Shooting with a truncated series for a quartic-plus-octic potential on the half-line

(a) A particle on the half-line x > 0, with ψ(0) = 0, has H = −d²/dx² + V with V = 9x⁸ + x⁴/2 (ħ²/2m = 1). E₀ is its lowest energy. Enclose E₀ with a few terms of a Taylor series.
(b) As in (a), with V = 9x⁸ + 2x⁴.
(c) As in (a), with V = 9x⁸ + 4x⁴.

(a) Writing ψ = xf(x) makes f a radial function in 3 dimensions, with ∇²f = f″ + 2f′/x and weight x².

Solve (H − E)Pφ = 0 by a series P = Σcₙxⁿ with c₀ = 1, and cut it off, leaving (H − E)Pφ = Rφ. If P > 0 and R ≥ 0, Barta's inequality gives E₀ ≥ E. If R ≤ 0 up to a first zero of P, then Pφ cut off there is a trial state, and E₀ ≤ E.

With E = 6 and φ = e^(−5x²/2), n(n + 1)cₙ = (10n − 11)cₙ₋₂ − 25cₙ₋₄ + (1/2)cₙ₋₆ + 9cₙ₋₁₀. So c₂ = 9/6 = 3/2 and c₄ = (87/2 − 25)/20 = 37/40. Stopping there,
  P = 37x⁴/40 + 3x²/2 + 1 > 0
  R = 333x¹²/40 + 27x¹⁰/2 + 757x⁸/80 − 179x⁶/8 + 333x⁴/40 = x⁴(x² − 1/2)²(333x⁴/40 + 873x²/40 + 4673/160) + 11x⁶/8 + 131x⁴/128 ≥ 0
so E₀ ≥ 6.

With E = 17/2 and φ = e^(−7x²/4), n(n + 1)cₙ = (7n − 12)cₙ₋₂ − (49/4)cₙ₋₄ + (1/2)cₙ₋₆ + 9cₙ₋₁₀. So c₂ = 2/6 = 1/3, c₄ = (16/3 − 49/4)/20 = −83/240 and c₆ = (−83/8 − 49/12 + 1/2)/42 = −335/1008. Stopping there,
  P(3/2) = 1 + 3/4 − 2241/1280 − 27135/7168 < 0
  −R = 335x¹⁴/112 + 249x¹²/80 − 5713x¹⁰/2016 − 37147x⁸/2880 + 206033x⁶/20160 = x⁶(x² − 1)²(335x⁴/112 + 5093x²/560 + 84313/10080) + 4x⁶(x² − 2/3)² + 31x⁸/448 + 1567x⁶/20160 ≥ 0 up to x = 3/2
so E₀ ≤ 17/2 = 8.5.

So 6.00 ≤ E₀ ≤ 8.50, a gap of 33% of the zero-point energy. Numerically (uncertified) E₀ ≈ 7.500. On the same scale the lower bound misses it by 20%, and the upper by 13%.

(b) With E = 6 and φ = e^(−9x²/4), n(n + 1)cₙ = (9n − 21/2)cₙ₋₂ − (81/4)cₙ₋₄ + 2cₙ₋₆ + 9cₙ₋₁₀. So c₂ = (15/2)/6 = 5/4 and c₄ = (255/8 − 81/4)/20 = 93/160. Stopping there,
  P = 93x⁴/160 + 5x²/4 + 1 > 0
  R = 837x¹²/160 + 45x¹⁰/4 + 813x⁸/80 − 5933x⁶/640 + 631x⁴/320 = x⁴(x² − 1/3)²(837x⁴/160 + 1179x²/80 + 5679/320) + 531x⁸/320 + 591x⁶/640 ≥ 0
so E₀ ≥ 6.

With E = 9 and φ = e^(−3x²/2), n(n + 1)cₙ = (6n − 12)cₙ₋₂ − 9cₙ₋₄ + 2cₙ₋₆ + 9cₙ₋₁₀. So c₂ = 0/6 = 0 and c₄ = (−9)/20 = −9/20. Stopping there,
  P(3/2) = 1 − 729/320 < 0
  −R = 81x¹²/20 − 81x⁸/10 − 81x⁶/20 + 44x⁴/5 = x⁴(x² − 7/6)²(81x⁴/20 + 189x²/20 + 71/16) + 4x⁴(x² − 787/960)² + 1839x⁴/25600 ≥ 0 up to x = 3/2
so E₀ ≤ 9.

So 6.00 ≤ E₀ ≤ 9.00, a gap of 38% of the zero-point energy. Numerically (uncertified) E₀ ≈ 7.847. On the same scale the lower bound misses it by 24%, and the upper by 15%.

(c) With E = 7 and φ = e^(−11x²/4), n(n + 1)cₙ = (11n − 25/2)cₙ₋₂ − (121/4)cₙ₋₄ + 4cₙ₋₆ + 9cₙ₋₁₀. So c₂ = (19/2)/6 = 19/12 and c₄ = (399/8 − 121/4)/20 = 157/160. Stopping there,
  P = 157x⁴/160 + 19x²/12 + 1 > 0
  R = 1413x¹²/160 + 57x¹⁰/4 + 517x⁸/40 − 44831x⁶/1920 + 8257x⁴/960 = x⁴(x² − 1/2)²(1413x⁴/160 + 3693x²/160 + 21631/640) + 8983x⁶/1920 + 1163x⁴/7680 ≥ 0
so E₀ ≥ 7.

With E = 9 and φ = e^(−2x²), n(n + 1)cₙ = (8n − 13)cₙ₋₂ − 16cₙ₋₄ + 4cₙ₋₆ + 9cₙ₋₁₀. So c₂ = 3/6 = 1/2, c₄ = (19/2 − 16)/20 = −13/40 and c₆ = (−91/8 − 8 + 4)/42 = −41/112. Stopping there,
  P(3/2) = 1 + 9/8 − 1053/640 − 29889/7168 < 0
  −R = 369x¹⁴/112 + 117x¹²/40 − 85x¹⁰/28 − 949x⁸/70 + 6423x⁶/560 = x⁶(x² − 1)²(369x⁴/112 + 333x²/35 + 5991/560) + 2x⁶(x² − 67/160)² + 37697x⁶/89600 ≥ 0 up to x = 3/2
so E₀ ≤ 9.

So 7.00 ≤ E₀ ≤ 9.00, a gap of 24% of the zero-point energy. Numerically (uncertified) E₀ ≈ 8.282. On the same scale the lower bound misses it by 15%, and the upper by 8.7%.